Temple's bound for H₈⁷⁺ as a centred heptagon

Nucleus 1 (charge 1) is at (0,0,0); nuclei 2–8 (charge 1) are at height z = 0, 2.5 from the z axis, at azimuths 0°, 360/7°, …, 2160/7°. They are held fixed. An electron in ℝ³, at distances r₁, …, r₈ from them, has H = −½Δ − 1/r₁ − … − 1/r₈ in atomic units. We enclose its ground energy E from a trial function's mean ⟨H⟩ and variance σ².

Bounds are rounded outwards (lower ones down, upper ones up), and gaps come from the printed numbers. Each basis's ⟨H⟩ and Eckart's numerator are rounded up, and ρ and Eckart's denominator down.

The point group D₇h makes the sites within {2–8} equivalent. The distances, which the sums use unrounded, are
site | to 1 | to 2 | to 3 | to 4 | to 5 | to 6 | to 7 | to 8 | others' charge/distance, summed | ⟨H⟩ in its 1s orbital
1 | 0 | 2.5 | 2.5 | 2.5 | 2.5 | 2.5 | 2.5 | 2.5 | 2.80 | −3.23
2 | 2.5 | 0 | 2.17 | 3.91 | 4.87 | 4.87 | 3.91 | 2.17 | 2.24 | −2.70

The ground state has no node, so the group leaves it unchanged, and all trial functions below are invariant too. If ρ is at most the next level of that symmetry, then ⟨(H−E)(H−ρ)⟩ ≥ 0, so E ≥ ⟨H⟩ − σ²/(ρ − ⟨H⟩) once ⟨H⟩ < ρ. Birman–Schwinger with N Sturmian shells on each of the 8 sites and a bounded tail certifies these floors under the first three such levels:
N | lowest | second | third | time
2 | −5.60 | −5.56 | −4.23 | 60 ms
4 | −3.52 | −3.10 | −2.29 | 40 ms
6 | −3.37 | −2.70 | −1.87 | 50 ms
8 | −3.35 | −2.64 | −1.84 | 80 ms
12 | −3.35 | −2.61 | −1.83 | 0.3 s
20 | −3.338 | −2.604 | −1.828 | 5.7 s
So take ρ = −2.61.

As a first trial function u, add up
2e^(−0.12r₁²) + 10e^(−0.6r₁²) + 5e^(−4r₁²);
2e^(−0.6rᵢ²) + e^(−4rᵢ²) for i = 2–8.
With T = −½Δ and V = T − H, normalized u has ⟨T⟩ = 0.458, ⟨V⟩ = 3.746, ‖Tu‖² = 0.811, 2⟨Tu,Vu⟩ = 4.812 and ⟨V²⟩ = 15.132. So ⟨H⟩ is in [−3.288, −3.287] and σ² = ‖Hu‖² − ⟨H⟩² ≈ 0.811 − 4.812 + 15.132 − 10.809, from unrounded integrals, is at most 0.323, which gives E ≥ −3.288 − 0.323/0.677 ≥ −3.77.

Now give each site Gaussians with exponents 0.03×2.5ʲ, j = 0–31 for s, 1–10 for p, 1–6 for d and 2–4 for f, and keep their combinations of that symmetry; the interval integrals take 23 s. Temple uses the Ritz vector, and Lehmann's bound is Temple's maximized over the basis, which grows in j or in angular momentum, whichever gives the smaller σ². The split is the percentage of σ² within 0.1 of a site, from 0.1 to 1, and beyond 1 (uncertified).
basis | size | ⟨H⟩ | σ² ≤ | split | Temple | Lehmann | its gap/(−E)
s, j≤3 | 8 | −3.281 | 0.424 | 35/53/12 | −3.92 | −3.84 | 17%
s, j≤6 | 14 | −3.322 | 0.268 | 73/19/8 | −3.70 | −3.64 | 9.5%
s, j≤10 | 22 | −3.323 | 0.0893 | 52/23/25 | −3.45 | −3.43 | 3.2%
s, j≤15 | 32 | −3.3239 | 0.0499 | 14/41/45 | −3.394 | −3.372 | 1.4%
sp, j≤15 | 42 | −3.3353 | 0.0119 | 37/19/44 | −3.352 | −3.351 | 0.47%
spd, j≤15 | 60 | −3.33719 | 0.00481 | 93/4/3 | −3.3439 | −3.3434 | 0.19%
spd, j≤20 | 70 | −3.337193 | 0.000821 | 59/22/19 | −3.33833 | −3.33810 | 0.027%
spd, j≤25 | 80 | −3.337193 | 0.000436 | 22/42/36 | −3.33780 | −3.33756 | 0.011%
spdf, j≤25 | 86 | −3.337209 | 0.000196 | 38/34/28 | −3.33748 | −3.33737 | 0.0048%
spdf, j≤31 | 98 | −3.3372094 | 0.000153 | 21/44/35 | −3.337420 | −3.337310 | 0.0030%
In the last row Temple's bound is 0.000153/0.727 ≈ 0.00021 under ⟨H⟩, and beats the Sturmian floor −3.338.

Raising the top exponent from 27940 to 2.7×10⁶ divides σ² by 5.9 and lifts Temple's bound by 0.0056, while the unrounded ⟨H⟩ moves by 6×10⁻⁹. A missing cusp costs variance in proportion to (charge × ψ)² at the site. The best ψ has |ψ| = 0.54 at {1} and |ψ| = 0.13 at {2–8}, which, counting every site, predicts shares of 71% and 29%; within 0.1 of the sites, the row spd, j≤15 has 70% and 30%.

Leaving out some of the 98 functions moves the two unrounded bounds as follows:
left out | ⟨H⟩ rises by | Lehmann falls by
j>10 | 5.4×10⁻⁶ | 0.054
exponents up to 0.075 | 5.1×10⁻⁷ | 5.7×10⁻⁶
p | 0.00061 | 0.0050
d | 0.0017 | 0.0070
f | 1.6×10⁻⁵ | 0.00019
those on {1} | 0.051 | 0.013
those on {2–8} | 0.026 | 0.019

The second level's floor from N = 2, −5.56, is under E itself and can't serve as ρ. With ρ = −3.1 from N = 4, Temple's last gap would be 0.00064 in place of 0.00021. Ignoring symmetry, ρ couldn't exceed the first excited level, about −2.908 (uncertified), which would widen the gap at least 1.6-fold. Lehmann's method with two levels under ρ = −1.83 gives E ≥ −3.337255. Its floor for the second level of this symmetry, with the second Ritz value, puts that level in [−2.601501, −2.601450], which is [0.735708, 0.735805] above E. By Eckart's inequality, at most (⟨H⟩ − E)/(ρ − E) ≤ 4.6×10⁻⁵/0.727 ≤ 6.4×10⁻⁵ of the last Ritz vector's squared norm lies outside the true state. Altogether −3.337255 ≤ E ≤ −3.3372094.